Weighted clusters for the spin-1/2 XY model in a field on the pendant-spin face-centred cubic lattice, J = (1, 1), Δ = 0, h = 0.5

Spins 1/2 sit on the infinite face-centred cubic lattice with one extra site hanging from every site. Its 3D cell has two sites (A, B), and A(1,0,0) is A shifted by (1,0,0) cells. Each cell's seven bonds form two symmetry classes:
class 1, J₁ = 1: A–A(1,0,0), A–A(0,1,0), A–A(0,0,1), A–A(1,−1,0), A–A(1,0,1), A–A(0,1,1) (making a connected net)
class 2, J₂ = 1: A–B (to the pendant sites, making dimers)
H = Σ J (SˣᵢSˣⱼ + SʸᵢSʸⱼ + Δ SᶻᵢSᶻⱼ) − h Σ Sᶻᵢ counts each bond once, with Δ = 0, h = 0.5 and ħ = 1. Bound the ground-state energy per site, e.

Bounds are rounded outwards (lower ones down, upper ones up), and the levels in the term-by-term sum down. Gaps and percentages come from the printed numbers.

Let t₁, t₂ be the means of ⟨SˣSˣ + SʸSʸ⟩ over each class, z₁, z₂ those of ⟨SᶻSᶻ⟩ over each class and m(A), m(B) those of ⟨Sᶻ⟩ over each letter's sites. Then e = 3t₁ + 0.5 t₂ − 0.25 m(A) − 0.25 m(B). Let each bond take the field (1/26)|J| from an A site and 0.5 |J| from a B site. One bond splits by its total Sᶻ, with levels −0.5, 0.5, −1/26, 1/26 in class 1; ±√(0.5² + (3/13)²), −7/26, 7/26 in class 2. Term by term, e ≥ −3 × 0.5 − (1/2) × 0.5507 > −1.7754.

Any state bounds e from above. These repeat a unit along the given cell vectors, perhaps with commuting or disjoint gates on top, so that interval arithmetic can evaluate them on the infinite lattice.
optimized unit | repeated by | e ≤
four unentangled spins | (1,0,0) (1,−1,1) (0,1,1) | −0.4400
four spins with 14 commuting gates exp(−iθSᶻSᶻ), one a bond, in local axes | (1,0,0) (1,−1,1) (0,1,1) | −0.4771
one 16-site cluster | (2,0,0) (1,0,2) (1,−2,0) | −0.4635
one 16-site cluster joined by two 4-site gates | (2,0,0) (1,0,2) (1,−2,0) | −0.4711

For Anderson's cluster bound, spread one cell's total couplings, 6 for t₁, 1 for t₂, 0 for z₁, 0 for z₂, −0.5 for m(A) and −0.5 for m(B), over the matching terms in a cluster, to make an operator W. Averaged over its symmetry copies, ⟨W⟩ = 2e in the ground state, so e ≥ λ/2 for its lowest eigenvalue λ. The weights can be tuned, and other terms added with weights that cancel over equivalent places, since neither changes that average. These are six of 41 clusters tried with tuned weights, each the best trade-off of bound and simplicity in its size range, except V, picked as a weaker contrast:
I, a class-1 tetrahedron with one of its 28 neighbours: A, A(1,0,0), A(0,1,0), A(0,0,−1), B(1,0,0)
II, a class-1 bond with five of its 20 neighbours: A, A(1,0,0), B, A(0,1,0), A(0,0,−1), A(1,−1,0), A(1,0,1)
III, a class-1 bond with seven of its 20 neighbours: A, A(1,0,0), B, A(0,1,1), A(0,−1,−1), A(0,1,0), A(0,0,−1), A(1,−1,0), A(1,0,1)
IV, a class-2 bond with ten of its twelve neighbours: A, B, A(0,1,1), A(0,−1,−1), A(0,−1,0), A(0,0,1), A(−1,1,0), A(−1,0,−1), A(0,1,0), A(0,0,−1), A(1,−1,0), A(1,0,1)
V, a class-1 square with six of its 30 neighbours and two further sites: A, A(1,0,0), A(1,1,1), A(0,1,1), A(0,1,0), A(1,0,1), B(0,1,0), B(1,0,1), B, B(1,0,0), B(0,1,1), B(1,1,1)
VI, A with its 13 neighbours: A, B, A(1,0,0), A(−1,0,0), A(0,1,0), A(0,−1,0), A(0,0,1), A(0,0,−1), A(1,−1,0), A(−1,1,0), A(1,0,1), A(−1,0,−1), A(0,1,1), A(0,−1,−1)

The table has certified lower bounds on e, with the number of free weights in brackets. The gap is from a row's best bound to the best trial state's energy, relative to that energy's magnitude, 0.4771.
cluster | sites | bonds by class | equal weights | tuned weights | added pair terms | added three-site terms | gap | seconds
I | 5 | 6+1 | −0.6942 | −0.6791 (3) | none free | −0.6791 (6) | 42% | 0.2
II | 7 | 11+1 | −0.6805 | −0.6111 (8) | −0.6110 (10) | −0.6044 (32) | 27% | 0.8
III | 9 | 17+1 | −0.7089 | −0.5804 (13) | −0.5797 (21) | −0.5746 (87) | 20% | 4
IV | 12 | 26+1 | −0.6800 | −0.5570 (10) | −0.5529 (20) | −0.5502 (112) | 15% | 29
V | 12 | 12+6 | −0.6614 | none free | none free | none free | 39% | 0.6
VI | 14 | 36+1 | −0.6115 | −0.5390 (3) | none free | not run | 13% | 6
On VI, tuned weights close 54% of the gap from −0.6115 and added pair terms none. The 9 sites of III beat the 12 of V by 0.0868.

Number the sites of II from 1 to 7. Each row's terms share its weight evenly.
for | terms | equal weight | mean in a ground state of that W | tuned weight
t₁ | 1–2 | 6/11 | 0.178 | 1.235
t₁ | 1–4, 1–5, 1–6, 1–7 | 24/11 | −0.227 | 2.752
t₁ | 2–4, 2–5, 2–6, 2–7 | 24/11 | −0.260 | 1.295
t₁ | 4–5, 6–7 | 12/11 | 0.143 | 0.718
t₂ | 1–3 | 1 | −0.276 | 1
z₁ | 1–2 | 0 | 0.035 | −0.179
z₁ | 1–4, 1–5, 1–6, 1–7 | 0 | −0.069 | 0.526
z₁ | 2–4, 2–5, 2–6, 2–7 | 0 | −0.084 | 0.015
z₁ | 4–5, 6–7 | 0 | 0.107 | −0.362
z₂ | 1–3 | 0 | −0.097 | 0
m(A) | 1 | −1/12 | −0.057 | −0.353
m(A) | 2 | −1/12 | −0.040 | −0.043
m(A) | 4, 5, 6, 7 | −1/3 | 0.309 | −0.104
m(B) | 3 | −0.5 | 0.361 | −0.5
Equal weights let t₁ be −0.260 on 2–4 but 0.178 on the equivalent 1–2. Tuning gives these two terms the weights 0.32 and 1.2, and both means become −0.130 in a mixture of the tuned W's lowest states. For total Sᶻ = −1/2, 1/2, 3/2, 5/2, 7/2, W's lowest levels are −1.2222, −1.2223, −1.2224, −1.2222, −0.5000, and no other sector goes below the least of them. With these rounded weights, interval Cholesky factorization proves W ≥ −1.2225, so e ≥ −0.6113. The table's −0.6111 comes from a separate certificate, with the weights tuned to seven decimals.

The best lower bound is the table's entry for VI with tuned weights, whose certificate isn't printed. So −0.5390 ≤ e ≤ −0.4771, which is 0.0371 to 0.0990 below the unentangled state's −0.4400.
uncertified mean | optimum of cluster VI | best trial state | difference × coefficient in e
t₁ | −0.1035 | −0.0894 | 0.0423
t₂ | −0.2652 | −0.2074 | 0.0289
z₁ | −0.0148 | −0.0042 | 0.0000
z₂ | −0.0439 | −0.0045 | 0.0000
m(A) | 0.0662 | 0.0728 | −0.0017
m(B) | 0.3170 | 0.3487 | −0.0079
The last column adds up to 0.0616, which differs from cluster VI's gap of 0.0619 owing to rounding.

Retuning cluster IV, without added terms, at other values of h gives these bounds, beside some of its uncertified means:
h | e ≥ | m(A) | m(B)
0.1 | −0.5060 | 0.01 | 0.08
0.3 | −0.5237 | 0.03 | 0.23
0.7 | −0.6013 | 0.10 | 0.39
0.9 | −0.6530 | 0.12 | 0.42
1.3 | −0.7746 | 0.19 | 0.46
Used as a trial state at another h, the original ground state has energy e + (−0.5 m(A) − 0.5 m(B))(h − 0.5), which can't be below that row's bound. Since e ≤ −0.4771, h = 1.3 gives 0.5 m(A) + 0.5 m(B) ≤ (−0.7746 + 0.4771)/(−0.8) ≤ 0.372 and h = 0.1 gives 0.5 m(A) + 0.5 m(B) ≥ (−0.5060 + 0.4771)/0.4 ≥ −0.073.